A sum of squares for an Ising model with transverse fields on some sites on a triangle

Each site has a spin ½ with Pauli matrices X, Y, Z, and a string is a product of these. Enclose the lowest eigenvalue E₀ of
  (a) H = −Z₁Z₂ − Z₁Z₃ − Z₂Z₃ − X₁ − X₂
  (b) H = 2Z₁Z₂ + 2Z₁Z₃ + 2Z₂Z₃ − X₁ − 2X₂

Bounds are rounded outwards (lower ones down, upper ones up). Unless stated otherwise, percentages come from the rounded numbers as printed.

(a) Giving each term its own lowest eigenvalue, E₀ ≥ −5. The aim is to write the energy as a constant plus squares A†A, whose means cannot be negative. H is unchanged by the site permutation (1 2). Average the ground state over the group that this generates, and write ≃ between operators that then have equal means. Then H ≃ −Z₁Z₂ − 2Z₁Z₃ − 2X₁. In A†A, two strings with real coefficients leave a cross term only if they commute, and a relative factor i reverses that. Take
  A₁ = 3 − 12Z₁Z₂ + 8Z₁Z₃ + 6iZ₁Y₂
    A₁†A₁ = 253 − 72Z₁Z₂ + 48Z₁Z₃ − 192Z₂Z₃ − 144X₂ ≃ 253 − 72Z₁Z₂ − 144Z₁Z₃ − 144X₁
Let W = A₁†A₁, and compare it with the energy term by term:
operator | coefficient in W | in 72H
Z₁Z₂ | −72 | −72
Z₁Z₃ | −144 | −144
X₁ | −144 | −144
1 | 253 | 0
So 72H ≃ W − 253. As ⟨W⟩ ≥ 0, E₀ ≥ −253/72 ≥ −3.5139.

For an upper bound, take these blocks side by side (unnormalized, with Z = 1 on ↑):
  |↑↓⟩ + 4|↓↓⟩ on sites 1 and 3, with ⟨X₁⟩ = 8/17, ⟨Z₁⟩ = −15/17, ⟨Z₃⟩ = −1, ⟨Z₁Z₃⟩ = 15/17
  |↑⟩ + 4|↓⟩ on site 2, with ⟨X₂⟩ = 8/17, ⟨Z₂⟩ = −15/17
A term's mean is the product of its parts' means in the blocks. This gives ⟨H⟩ = −(−15/17)·(−15/17) − 15/17 − (−15/17)·(−1) − 8/17 − 8/17 = −1007/289 ≤ −3.4844.

Hence −3.5139 ≤ E₀ ≤ −3.4844, a gap of 0.85% of the trial energy's depth below the spectrum's mean (at 0). Numerically (uncertified) E₀ ≈ −3.4940, so the lower bound has 67% of the slack.

(b) Term by term, E₀ ≥ −9. Take
  A₁ = 5 + 11Z₁Z₂ + 4Z₁Z₃ + 9Z₂Z₃ − 6iY₁Z₂ − iY₂Z₃
    A₁†A₁ = 280 + 182Z₁Z₂ + 238Z₁Z₃ + 178Z₂Z₃ − 132X₁ − 22Z₁X₂Z₃ − 48X₁Z₂Z₃ − 18X₂
  A₂ = 11Z₁Z₂ + 3Z₁Z₃ + 3X₂ − 10iZ₁Y₂ + 2iY₁Z₃
    A₂†A₂ = 243 + 66Z₂Z₃ − 220X₂ + 44X₁Z₂Z₃ + 18Z₁X₂Z₃ + 12X₁ + 60Z₁Z₂
Let W = A₁†A₁ + A₂†A₂:
operator | in W | in 120H
Z₁Z₂ | 182 + 60 = 242 | 240
Z₁Z₃ | 238 | 240
Z₂Z₃ | 178 + 66 = 244 | 240
X₁ | −132 + 12 = −120 | −120
X₂ | −18 − 220 = −238 | −240
Z₁X₂Z₃ | −22 + 18 = −4 | 0
X₁Z₂Z₃ | −48 + 44 = −4 | 0
1 | 280 + 243 = 523 | 0
So 120H = W − 523 − 2Z₁Z₂ + 2Z₁Z₃ − 4Z₂Z₃ − 2X₂ + 4Z₁X₂Z₃ + 4X₁Z₂Z₃. As ⟨W⟩ ≥ 0 and no string's mean exceeds 1 in size, E₀ ≥ (−523 − 2 − 2 − 4 − 2 − 4 − 4)/120 = −541/120 ≥ −4.5084.

For an upper bound, take the state:
  |↑↑↑⟩ − 4|↑↑↓⟩ + 3|↑↓↑⟩ − 4|↑↓↓⟩ + 5|↓↑↑⟩ − 2|↓↑↓⟩ + 5|↓↓↑⟩ − |↓↓↓⟩ on sites 1, 2 and 3, with ⟨X₁⟩ = 64/97, ⟨X₂⟩ = 92/97, ⟨Z₁Z₂⟩ = ⟨Z₂Z₃⟩ = −11/97, ⟨Z₁Z₃⟩ = −67/97
This gives ⟨H⟩ = 2·(−11/97) + 2·(−67/97) + 2·(−11/97) − 64/97 − 2·(92/97) = −426/97 ≤ −4.3917.

Hence −4.5084 ≤ E₀ ≤ −4.3917, a gap of 2.7% of the trial energy's depth below the spectrum's mean (at 0). Numerically E₀ ≈ −4.4078, so the lower bound has 86% of the slack. Of the unrounded lower bound's slack in the ground state, in shares rounded to add up, the squares in turn hold 3%, 2%, and the leftover terms 95%.